Sharing out the kinetic energy in H₄³⁺ as a piece of the diamond lattice

Nuclei 1–4, each of charge 1, are fixed at (0,0,0), (0,2,2), (1,1,1) and (2,0,2), in units of 2/√3. An electron in ℝ³, at distances r₁, …, r₄ from them, has H = −½Δ − 1/r₁ − 1/r₂ − 1/r₃ − 1/r₄ in atomic units. How well do fragments of fewer than 4 nuclei bound its ground energy E from below?

Bounds are rounded outwards (lower ones down, upper ones up). Gaps, and the percentages of them closed, come from the printed bounds.

The point group C₃v makes the sites within {1,2,4} equivalent. The distances are
site | to 1 | to 2 | to 3 | to 4
1 | 0 | 3.27 | 2 | 3.27
3 | 2 | 2 | 0 | 2

If H is an average of Hamiltonians with charges on fewer sites, E is at least the average of their ground energies, since H's ground state is a trial state for each of these fragments. If each fragment's weight is shared among its images under C₃v, it's enough to match the total charges 3 on {1,2,4} and 1 on {3}. Single atoms do best with charge 4 each and the weights 3/4 and 1/4, which gives E ≥ −8. For more sites, a search with linear programs picks weights, and charges in steps of 0.25. Pairs are certified in spheroidal coordinates, larger fragments by Birman–Schwinger.

With nearest-neighbour pairs:
−½Δ − 3/r₁ − 1/r₃ (sites 2 apart) ≥ −5.003, weight 1
Its images average to H, so E ≥ −5.003.

With all pairs:
−½Δ − 2/r₁ − 2/r₂ (sites 3.27 apart) ≥ −2.645, weight 1/2
−½Δ − 2/r₁ − 2/r₃ (sites 2 apart) ≥ −3.185, weight 1/2
The charges add up: (1/2)(4) + (1/2)(2) = 3 on {1,2,4}; (1/2)(2) = 1 on {3}. So E ≥ −(1/2)(2.645) − (1/2)(3.185) ≥ −2.915.

With triples:
−½Δ − 1.25/r₁ − 1.25/r₂ − 1.25/r₃ (sites 3.27, 2, 2 apart) ≥ −2.140, weight 3/5
−½Δ − 1.5/r₁ − 1.5/r₂ − 1.25/r₃ ≥ −2.480, weight 1/5
−½Δ − 1.5/r₁ − 1.5/r₂ − 1.5/r₄ (sites 3.27, 3.27, 3.27 apart) ≥ −2.178, weight 1/5
The charges add up: (3/5)(2.5) + (1/5)(3) + (1/5)(4.5) = 3 on {1,2,4}; (3/5)(1.25) + (1/5)(1.25) = 1 on {3}. So E ≥ −(3/5)(2.140) − (1/5)(2.480) − (1/5)(2.178) ≥ −2.216.

All 4 nuclei together, with 16 Sturmian shells each, give −2.0267 ≤ E ≤ −2.0250 in 1.3 s. Gaps are measured from −2.0250.
fragments | site sets tried | lower | gap/(−E) | previous gap closed | added time
atoms | 2 | −8 | 295% | – | –
nearest-neighbour pairs | 1 | −5.003 | 147% | 50% | 0.2 s
all pairs | 2 | −2.915 | 44% | 70% | 90 ms
triples | 2 | −2.216 | 9.4% | 79% | 10 s

By weight, the chosen pairs are 2.64 apart, against 2.64 over all 6 pairs. Searching again without one pair and its equivalents takes −2.915 to −5.003 for {1,2} and −3.593 for {1,3}. The pair bound lets each fragment choose its own state, with these uncertified moments:
state | ⟨−½Δ⟩ | ⟨1/r⟩ at 1,2,4 | ⟨1/r⟩ at 3
{1,2}, charges 2, 2 | 1.87 | 1.13 | –
{1,3}, charges 2, 2 | 1.75 | 1.23 | 1.23
all 4 | 0.64 | 0.544 | 1.03
On average they pay 1.81 of kinetic energy for 4.73 of attraction, where the real state pays 0.64 for 2.7.

The nuclei repel by at least 2.418, so the −2.915 from all pairs, unlike the atoms' bound, puts this geometry above −0.5, the energy of hydrogen and 3 distant bare nuclei.